Matching powers in a factorization for a well with exponential walls

(a) A particle on the line has H = −d²/dx² + V with V = (9/4)e^(−2x) + (9/2)e^(−x) − 10e^x + 4e^(2x) (ħ²/2m = 1). E₀ is its lowest energy. Choose the factorization so as to cancel as much of V as possible. Does it give E₀ exactly?
(b) As in (a), with V = 9e^(−2x) + 9e^(−x) − 10e^x + 4e^(2x).

Bounds are rounded outwards (lower ones down, upper ones up). Percentages come from the rounded numbers as printed.

(a) Put y = e^(−x) > 0, so that y′ = −y and V = 9y²/4 + 9y/2 − 10/y + 4/y².

For real W(x), integrating ‖ψ′ + Wψ‖² by parts gives H = A†A + U, with A = d/dx + W and U = V + W′ − W². As A†A ≥ 0, E₀ ≥ inf U, and a number lies under U if the difference can be written with no negative term. Take W = ay + b + k/y, and cancel the coefficients in U of
  y²: 9/4 − a² = 0, take a = −3/2
  y: −2ab − a + 9/2 = 3b + 6 = 0, so b = −2
  1/y²: 4 − k² = 0, take k = 2

With W = −3y/2 − 2 + 2/y,
  W′ = 3y/2 + 2/y and W² = 9y²/4 + 6y − 2 − 8/y + 4/y²
  U = 2
is constant. A annihilates χ = exp(−∫W), and W runs from −∞ to ∞, so χ decays at both ends. So E₀ = 2 exactly.

For comparison: take ψ = φ = y⁵ e^(−7y), so that ψ′/φ = 7y − 5. Averaging over the normalized φ², ⟨yⁿ⁺¹⟩/⟨yⁿ⟩ = (n + 10)/14, so ⟨1/y²⟩ = 49/18, ⟨1/y⟩ = 14/9, ⟨y⟩ = 5/7 and ⟨y²⟩ = 55/98. Then
  kinetic = ⟨49y² − 70y + 25⟩ = 55/2 − 50 + 25 = 5/2
  potential = ⟨9y²/4 + 9y/2 − 10/y + 4/y²⟩ = 495/392 + 45/14 − 140/9 + 98/9 = −223/1176
and E₀ ≤ 5/2 − 223/1176 = 2717/1176 < 2.311. That is too high by 7.6% of the zero-point energy (4.07).

(b) Put y = e^(−x) > 0, so that y′ = −y and V = 9y² + 9y − 10/y + 4/y².

Take W = ay + b + k/y, and cancel the coefficients in U of
  y²: 9 − a² = 0, take a = −3
  y: −2ab − a + 9 = 6b + 12 = 0, so b = −2
  1/y²: 4 − k² = 0, take k = 2

With W = −3y − 2 + 2/y,
  W′ = 3y + 2/y and W² = 9y² + 12y − 8 − 8/y + 4/y²
  U = 8
is constant. A annihilates χ = exp(−∫W), and W runs from −∞ to ∞, so χ decays at both ends. So E₀ = 8 exactly.

For comparison: take ψ = φ = y⁶ e^(−10y), so that ψ′/φ = 10y − 6. Averaging over the normalized φ², ⟨yⁿ⁺¹⟩/⟨yⁿ⟩ = (n + 12)/20, so ⟨1/y²⟩ = 40/11, ⟨1/y⟩ = 20/11, ⟨y⟩ = 3/5 and ⟨y²⟩ = 39/100. Then
  kinetic = ⟨100y² − 120y + 36⟩ = 39 − 72 + 36 = 3
  potential = ⟨9y² + 9y − 10/y + 4/y²⟩ = 351/100 + 27/5 − 200/11 + 160/11 = 5801/1100
and E₀ ≤ 3 + 5801/1100 = 9101/1100 < 8.274. That is too high by 5.1% of the zero-point energy (5.33).